Gap of a frustration-free condensate with 3 modes

N bosons with annihilators a, b, c have the Hamiltonian H/N, where H = B₁†B₁ + B₂†B₂ + B₃†B₃ and
B₁ = 2ab − ac
B₂ = 2ab − bc
B₃ = 2ac − c²
Bound the least nonzero level Δ as N → ∞.

All bounds are rounded outwards (lower ones down, upper ones up). The percentage width comes from the printed bounds.

H is a sum of positive terms hᵢⱼ, one for each pair of particles. On monomials in the creation operators it acts by differentiation, and is an integer matrix. Two particles: H = [[8,−2,−2,0], [−2,5,0,−4], [−2,0,1,0], [0,−2,0,2]] on ab,ac,bc,c²; and H = 0 on any other pair. So a pair term has norm at most 9.595.

Upper bounds. A condensate φ on which every B vanishes has zero energy. Move one boson to an eigenvector of the weighted sum of ∇B∇Bᵀ/|φ|². That state is an eigenstate of H/N up to an error of order 1/√N, so each nonzero eigenvalue x is at least Δ. For example, by amplitudes a:b:c,
1:0:0 has [[0,0,0], [0,8,−2], [0,−2,5]], x(x − 4)(x − 9) = 0, so Δ ≤ 4.
0:1:0 has [[8,0,−2], [0,0,0], [−2,0,1]], x(x² − 9x + 4) = 0, so Δ ≤ (9 − √65)/2 ≤ 0.4689.
1:1:2 has [[10,0,−5], [0,2,−1], [−5,−1,3]]/3, x(3x² − 15x + 10) = 0, so Δ ≤ (15 − √105)/6 ≤ 0.7922.

Lower bounds. H² sums products of pair terms that coincide (≥ 0), share one particle (T) or are disjoint (R ≥ 0). If T + tR ≥ κH for n particles and some fixed t, averaging over the n-subsets of N particles gives T + tR(n − 3)/(N − 3) ≥ κH(N − 2)/(n − 2). For large N the left side is at most H², so Δ ≥ κ/(n − 2). For n = 3, κ is the least generalized eigenvalue away from the zero mode. On the class of connected states on which H acts:
a²b,a²c,ab²,abc,ac²,b²c,bc²,c³: H = [[16,−4,0,−2,0,0,0,0], [−4,10,0,0,−4,0,0,0], [0,0,16,−2,0,−4,0,0], [−4,0,−4,14,−4,0,−8,0], [0,−4,0,−2,12,0,0,−12], [0,0,−4,0,0,2,0,0], [0,0,0,−4,0,0,4,0], [0,0,0,0,−4,0,0,6]], T = [[136,−52,8,−42,16,0,16,0], [−52,58,0,12,−60,0,0,48], [8,0,136,−34,8,−36,8,0], [−84,24,−68,138,−52,8,−80,24], [16,−60,8,−26,130,0,8,−132], [0,0,−36,4,0,10,0,0], [16,0,8,−40,8,0,26,0], [0,16,0,4,−44,0,0,48]], 20κ⁷ − 772κ⁶ + 11185κ⁵ − 73818κ⁴ + 203948κ³ − 97998κ² − 262457κ + 203828 = 0, κ = −1.078
That proves nothing.

Lower bounds on Δ as n grows. Knabe's version uses only the n-particle gap ε and the pair term's norm, and the other columns are κ/(n − 2):
n | largest matrix | gap ε of H ≥ | Knabe (ε − 9.595)/(n − 2) | t = 0 | t = 1 | t = 100 | seconds
3 | 8 | 0.92 | none | fails (≈ −1.1) | fails (≈ −1.1) | fails (≈ −1.1) | 0.01
4 | 13 | 1.275 | none | fails (≈ −0.72) | fails (≈ −0.58) | 0.0737 | 0.01
5 | 19 | 1.691 | none | fails (≈ −0.50) | fails (≈ −0.31) | 0.350 | 0.01
7 | 34 | 2.639 | none | fails (≈ −0.26) | fails (≈ −0.0083) | 0.454 | 0.01
10 | 64 | 4.089 | none | fails (≈ −0.087) | 0.235 | 0.4627 | 0.03
15 | 134 | 6.451 | none | 0.0383 | 0.407 | 0.4653 | 0.1
25 | 349 | 11.14 | 0.0671 | 0.133 | 0.437 | 0.4668 | 0.9

So 0.4668 ≤ Δ ≤ 0.4689, a width of 0.45% of the upper bound. A worst state (uncertified) at n = 25, t = 100 has mean composition <1:96:4%, against 0:100:0% for the best condensate above.